Local energies of the spin-1 Ising branched chain with a field along x

Each cell n ∈ ℤ has spins aₙ, bₙ and cₙ of length 1 (ħ = 1), and

H = Σₙ [aᶻₙcᶻₙ + cᶻₙaᶻₙ₊₁ + aᶻₙbᶻₙ − 2 (aˣₙ + bˣₙ + cˣₙ)].

Bound the ground-state energy per cell, e, by Barta's inequality with Jastrow functions.

Bounds are rounded outwards (lower ones down, upper ones and ⟨H⟩ up), but a fraction's decimal after ≈ is rounded to the nearest. Gaps come from the printed bounds.

No off-diagonal element in the z basis is positive. The ground state is then nonnegative, so for any ψ > 0, e is an average of the local energy Hψ/ψ per cell over configurations, and at least its minimum. For spins of length s and z component m, put ψ = φ Π √binomial(2s, s + m). A step from m to m ± 1 then contributes s ∓ m in place of a square root. A pattern lists the sites in the order a₁, b₁, c₁, a₂, … and repeats. In patterns, +, 0 and − are m = 1, 0 and −1.

For φ = 1 the local energy is −3 on +++, −5 on ++0, −7 on ++−, −4 on +0+, −8 on +0− and −9 on +−−, and a search of all patterns finds nothing lower than −9.

For φ = Πₙ u^((aᶻₙ)² + (bᶻₙ)² + (cᶻₙ)²), lowering aᶻₙ multiplies φ by u^(−2aᶻₙ + 1); lowering bᶻₙ, by u^(−2bᶻₙ + 1); lowering cᶻₙ, by u^(−2cᶻₙ + 1) (with the values before the move).

pattern | local energy | at u = 9/7
+++ | 3 − 6u⁻¹ | −1.6667
++0 | 1 − 4u⁻¹ − 2u | −4.6825
++− | −1 − 6u⁻¹ | −5.6667
+0+ | 2 − 4u⁻¹ − 2u | −3.6825
+0− | −2 − 4u⁻¹ − 2u | −7.6825
+−− | −3 − 6u⁻¹ | −7.6667
000 | −6u | −7.7143

Each piece of the local energy depends on at most three consecutive spins, so a configuration is a path through overlapping words, and the lowest is a cycle. The table shows a few, including the lowest from a search of them all, the pattern 000, so e ≥ −54/7 ≈ −7.7143.

For φ = Πₙ u^((aᶻₙ)² + (cᶻₙ)²) v^(aᶻₙbᶻₙ) w^(bᶻₙcᶻₙ) t^(cᶻₙaᶻₙ₊₁), lowering aᶻₙ multiplies φ by u^(−2aᶻₙ + 1) v^(−bᶻₙ) t^(−cᶻₙ₋₁); lowering bᶻₙ, by v^(−aᶻₙ) w^(−cᶻₙ); lowering cᶻₙ, by u^(−2cᶻₙ + 1) w^(−bᶻₙ) t^(−aᶻₙ₊₁).

pattern | local energy | at u = 6/5, v = 6/7, w = 7/6, t = 4/5
+++ | 3 − 2(u⁻¹v⁻¹t⁻¹ + u⁻¹w⁻¹t⁻¹ + v⁻¹w⁻¹) | −3.2163
++0 | 1 − 2(u⁻¹v⁻¹ + v⁻¹) − uw⁻¹t⁻¹ − uwt | −5.6835
++− | −1 − 2(u⁻¹v⁻¹t + u⁻¹wt + v⁻¹w) | −6.8333
+0+ | 2 − 4u⁻¹t⁻¹ − v⁻¹w⁻¹ − vw | −4.1667
+0− | −2 − 4u⁻¹t − v⁻¹w − vw⁻¹ | −6.7625
0+0 | −2 − uv⁻¹ − uw⁻¹ − uw − uv | −6.8571
000 | −2 − 4u | −6.8000
+0−000 | −1.5 − 2u⁻¹ − 0.5(v⁻¹w + vw⁻¹) − ut⁻¹ − ut | −6.6746
0+0−−+ | −1 − u⁻¹v⁻¹ − u⁻¹w − v⁻¹w − 0.5(uv⁻¹t⁻¹ + uw⁻¹t + uwt⁻¹ + uvt) | −6.87841

With words of three spins, the search finds no cycle below the pattern 0+0−−+, so e ≥ −6.8785.

A matrix-product state of bond dimension 16 gives e ≤ −6.222. Each row below optimizes one factor for every product of z components of its type and of even degree. Distances count places in the order above. The factors printed above were simplified, so a row of the same type can do better. A gap is the distance to −6.222 as a fraction of |e| ≈ 6.222.

products | factors | e ≥ | gap | some lowest patterns | ⟨H⟩ in ψ | time
one site | 3 | −7.685 | 24% | 000, −++ | −5.820 | 0.01 s
pairs, distance ≤ 1 | 6 | −6.774 | 8.9% | +0−, 000, −++ | −6.071 | 0.02 s
pairs, distance ≤ 2 | 9 | −6.405 | 2.9% | ++−, +00, +0− | −6.2126 | 0.06 s
pairs, distance ≤ 3 | 12 | −6.317 | 1.5% | 0+0−0+, +00+0−00−, +00+−−00− | −6.2207 | 0.2 s
pairs, distance ≤ 4 | 15 | −6.290 | 1.1% | +−0−+0, +00+−−00−, ++−0−0+−0+0− | not computed | 2 s
degree ≤ 4, distance ≤ 1 | 9 | −6.758 | 8.6% | +−−, 000, −0+ | −6.077 | 0.06 s
degree ≤ 4, distance ≤ 2 | 24 | −6.362 | 2.3% | +++, ++0, ++− | −6.2150 | 0.4 s

So local energies and that state give −6.290 ≤ e ≤ −6.222. The lower bound comes from the optimized factors of the row “pairs, distance ≤ 4”, by a separate certificate that is not printed. For comparison, locally translation-invariant density matrices on four spins give e ≥ −6.285 (0.05 s). Altogether, with those density matrices, −6.285 ≤ e ≤ −6.222.